Is there a gap in a four-state chain with the moves 02 ↔ 21, 13 ↔ 22 and 30 ↔ 31?

Each site of an infinite chain has the states |0⟩, |1⟩, |2⟩, |3⟩, and H = Σhᵢ, where hᵢ acts on 2 consecutive sites as P₁ + P₂ + 3P₃ + P₄, with orthogonal projectors on
P₁: 2|02⟩ − 3|21⟩
P₂: |13⟩ − |22⟩
P₃: 2|30⟩ − |31⟩
P₄: the span of |10⟩, |11⟩, |23⟩
Bound Δ, the infimum of the positive spectrum over all finite defects and domain walls between zero-energy states.

All bounds are rounded outwards (lower ones down, upper ones up). The percentage width comes from the printed bounds, as does the percentage after “at least”, which is rounded down.

The moves conserve the count N(2) + 2N(3). Up to period 3, the repeating patterns on which no term acts are 0, 3, 012 and 032.

Upper bounds. H maps a finite defect in such patterns only to other shapes and positions of it, and any positive level among these is at least Δ. A search of hundreds of defects for low levels gave these examples:
- …333 000… and …333 1 000… form a closed class, which stays in place. On it 5H = [[12,−6], [−6,8]]. Here the lowest level is (10 − 2√10)/5 ≤ 0.7351.
- …333 0 333…, …333 1 333… and …333 22 333… form a closed class, which stays in place. On it 10H = [[24,−12,0], [−12,11,−5], [0,−5,15]]. Here the lowest level is at most 0.2366, a root of 5x³ − 25x² + 31x − 6.
- …333 02 000…, …333 12 000… and …333 21 000… form a closed class, which stays in place. On it 65H = [[176,−78,−30], [−78,39,0], [−30,0,110]]. Here the lowest level is at most 0.0341916, a root of 65x³ − 325x² + 362x − 12.

On 3 sites, h₁+h₂ splits the strings on which it acts into connected classes. Those with the lowest nonzero levels are:
002 021 211: [[4,−6,0], [−6,13,−6], [0,−6,22]]/13, characteristic polynomial (x − 1)(169x² − 338x + 16), eigenvalues (13 − 3√17)/13, 1, (13 + 3√17)/13
013 022 212: [[13,−13,0], [−13,21,−12], [0,−12,18]]/26, characteristic polynomial x(13x² − 26x + 11), eigenvalues 0, (13 − √26)/13, (13 + √26)/13
020 210: [[4,−6], [−6,22]]/13, characteristic polynomial 13x² − 26x + 4, eigenvalues (13 − 3√13)/13, (13 + 3√13)/13
023 132 213 222: [[34,0,−12,0], [0,13,0,−13], [−12,0,31,−13], [0,−13,−13,26]]/26, characteristic polynomial 52x⁴ − 208x³ + 265x² − 114x + 9, eigenvalues 0.101, 0.692, 1.31, 1.90
102 121: [[17,−6], [−6,9]]/13, characteristic polynomial 13x² − 26x + 9, eigenvalues (13 − 2√13)/13, (13 + 2√13)/13
113 122 (and 1 more with this spectrum): [[3,−1], [−1,1]]/2, characteristic polynomial 2x² − 4x + 1, eigenvalues (2 − √2)/2, (2 + √2)/2
130 131 202 220 221: [[377,−156,0,−65,0], [−156,143,0,0,−65], [0,0,40,0,−60], [−65,0,0,65,0], [0,−65,−60,0,155]]/130, characteristic polynomial x(65x⁴ − 390x³ + 660x² − 365x + 57), eigenvalues 0, 0.262, 0.603, 1.55, 3.59

Lower bounds. Let εₘ be the least nonzero level of m consecutive terms with open ends. Terms more than 1 apart commute, so their products are ≥ 0, and ‖h‖ ≤ 3. Squaring the block and adding its translates, as Knabe did, then gives Δ ≥ (mεₘ − 3)/(m − 1), which no length below makes positive. More flexibly, a semidefinite program makes Σᵢⱼhᵢhⱼ/(m − |i − j|) − γΣhᵢ/m + Y⊗1 − 1⊗Y ≥ 0 on the block, where Y acts on the excited states of m − 1 terms, within each class of strings that they connect. Over all translates Y cancels and only distant products are missing, so H² ≥ γH and Δ ≥ γ.
m | largest matrix | εₘ ≥ | in the class of | unknowns in Y | γ | seconds
2 | 5 | 0.0485 | 002 | 6 | fails (≈ −0.64) | 0.04
3 | 14 | 0.00293 | 0230 | 70 | fails (≈ −0.22) | 0.2
4 | 38 | 0.00296 | 30230 | 562 | 0.0341915 | 2
5 | 117 | 0.00296 | 030230 | – | not run | 0.6

What mattered at m = 4. Each version of that inequality is limited by a worst block state (uncertified), whose products at distance 0, 1, … add up to about the best γ, in units of its energy. With Y = 0 it has 1, 40, 43, 16% of its energy on successive terms, whereas Y forces equal shares.
version | % of its energy in the leading parts of h | products by distance | γ
Y = 0 | P₂: 55, P₁: 35, P₃: 9, P₄: 1 | 1.169, −1.575, 0.062, 0.002 | none
no products beyond distance 1 | P₂: 50, P₁: 27, P₄: 13, P₃: 10 | 1.198, −1.324 | none
full | P₁: 55, P₄: 41, P₃: 4 | 1.0919, −1.0578, ≈0, ≈0 | 0.0341915

So 0.0341915 ≤ Δ ≤ 0.0341916, a width of under 0.001% of the upper bound. The level ε₅ ≤ 0.00297, with ≈0, 1, 39, 46, 14% of its energy on successive terms (averaged over its degenerate states), lies at least 91% below Δ: the ends put it inside the bulk gap.